Classical spins with off-diagonal and pseudo-dipolar terms on the triangular lattice, with J₁, Γ₁, J₂ and P₂

The infinite triangular lattice consists of the integer points (x, y), with metric R² = x² + xy + y². Each site has a classical unit vector S in three dimensions, and each pair of class 1 has the energy J₁ S·S′ − Γ₁ n_αn_β(S_αS′_β + S_βS′_α) and each pair of class 2 has the energy J₂ S·S′ + P₂(n·S)(n·S′). For the separation (x, y) from S to S′, n is the shortest integer vector along (x + y, −x, −y), and α, β are the axes on which n is not zero.

class | R² | example | pairs per site
1 | 1 | (0,0) to (1,0) | 3
2 | 3 | (0,0) to (1,1) | 3

Bound the ground-state energy per site, E₀, for (J₁, Γ₁, J₂, P₂) = (6, 4, −2, 1), (6, −1, −3, −2), (−3, 1, −1, 2) and (−2, 4, 1, 1).

Decimal bounds are rounded outwards (lower ones down, upper ones up). Gaps come from the printed bounds.

The Luttinger–Tisza method relaxes |S| = 1 on every site to ⟨|S|²⟩ = 1 on average. The energy is then a quadratic form in Fourier modes, so E₀ ≥ min λ(k), where λ is the lowest eigenvalue of Λ = ½ Σ M e^(ik·r), summed over the separations r, with M the matrix of a bond S·MS′. Here k·r = ux + vy. The nonzero upper entries are
Λ(x,x) = J₁(cos u + cos(u−v) + cos v) + J₂(cos(2u−v) + cos(u+v) + cos(u−2v)) + P₂(cos(2u−v) + 4cos(u+v) + cos(u−2v))
Λ(x,y) = Γ₁ cos u − P₂(2cos(2u−v) + 2cos(u+v) − cos(u−2v))
Λ(x,z) = Γ₁ cos v + P₂(cos(2u−v) − 2cos(u+v) − 2cos(u−2v))
Λ(y,y) = J₁(cos u + cos(u−v) + cos v) + J₂(cos(2u−v) + cos(u+v) + cos(u−2v)) + P₂(4cos(2u−v) + cos(u+v) + cos(u−2v))
Λ(y,z) = Γ₁ cos(u−v) − P₂(2cos(2u−v) − cos(u+v) + 2cos(u−2v))
Λ(z,z) = J₁(cos u + cos(u−v) + cos v) + J₂(cos(2u−v) + cos(u+v) + cos(u−2v)) + P₂(cos(2u−v) + cos(u+v) + 4cos(u−2v))

Symmetric points of the zone, with some exact eigenvalues, are:
k₁ = (0°, 0°): 3J₁ + 2Γ₁ + 3J₂, 3J₁ − Γ₁ + 3J₂ + 9P₂ (×2)
k₂ = (180°, 0°): −J₁ − Γ₁ − J₂ − 9P₂, and two more
k₃ = (−120°, 120°): (6J₂ − 3J₁ − 2Γ₁)/2, (Γ₁ + 6J₂ + 18P₂ − 3J₁)/2 (×2)

For (6, 4, −2, 1), the largest singular value of M is 10 in class 1 and 4 in class 2, so term by term E₀ ≥ −3·10 − 3·4 = −42.
In floating point, λ = 17, −17, −19 at the symmetric points. The least found is −19, at k₃. A grid of N steps along each reciprocal period misses at most B(2π/N)²/8, where B sums bounds on Λ's second derivatives in those phases. With B = 104, the grids N = 8, 64, 8192 (refined only where needed, in interval arithmetic) have the least λ = −17.1976, −18.9683, −19.0000, and so prove E₀ ≥ −25.3, −19.094, −19.0001.
Coplanar spins, optimized in the 6-site cell with periods (1,1), (3,−3) (directions not listed), have energies per site, coupling by coupling, of (−334/49, −572/147, −30/49, −297/49) and E = −365/21. So −19.0001 ≤ E₀ ≤ −365/21. Relative to the size of the upper bound, the gaps were 142% (terms) and 9.3% (Luttinger–Tisza).

For (6, −1, −3, −2), the largest singular value of M is 7 in class 1 and 15 in class 2, so term by term E₀ ≥ −3·7 − 3·15 = −66.
Here λ = −8, −10.7720, −73/2 at the symmetric points. The least found is −36.5119, at k = (239.2°, 118.4°). With B = 224, the grids N = 8, 64, 8192 have the least λ = −32.9195, −36.4302, −36.5119, and so prove E₀ ≥ −50.2, −36.71, −36.5120.
Coplanar spins with periods (1,1), (−1,2), pointing along [1,−1,0] at (0,0); [−1,0,1] at (1,0); [0,1,−1] at (0,1), have energies (−9, −1/2, −9, −18) and E = −73/2. So −36.5120 ≤ E₀ ≤ −73/2. The gaps were 81% (terms) and 0.033% (Luttinger–Tisza).

For (−3, 1, −1, 2), the largest singular value of M is 4 in class 1 and 11 in class 2, so term by term E₀ ≥ −3·4 − 3·11 = −45.
Here λ = −10, −15, 1/2 at the symmetric points. The least found is −18.5282, at k = (110°, 55°). With B = 164, the grids N = 8, 64, 8192 have the least λ = −16.5563, −18.4953, −18.5282, and so prove E₀ ≥ −29.3, −18.70, −18.5283. The eigenvector there is linearly polarized.
Coplanar spins, optimized in the 12-site cell with periods (2,2), (−2,4) (directions not listed), have energies (−1.16575, 0.38996, 1, −17.95266) and E ≤ −17.7284. So −18.5283 ≤ E₀ ≤ −17.7284. The gaps were 154% (terms) and 4.5% (Luttinger–Tisza).

For (−2, 4, 1, 1), the largest singular value of M is 6 in class 1 and 7 in class 2, so term by term E₀ ≥ −3·6 − 3·7 = −39.
Here λ = 2, −12, 2 at the symmetric points. The least found is −12, at k₂. With B = 116, the grids N = 8, 64, 8192 each have the least λ = −12, and so prove E₀ ≥ −21.0, −12.14, −12.0001.
Collinear spins with periods (1,0), (−1,2), pointing along [−1,1,0] at (0,0); [1,−1,0] at (0,1), have energies (2, −4, −1, −9) and E = −12. So −12.0001 ≤ E₀ ≤ −12. The gaps were 225% (terms) and 0.00083% (Luttinger–Tisza, all from the grid and rounding).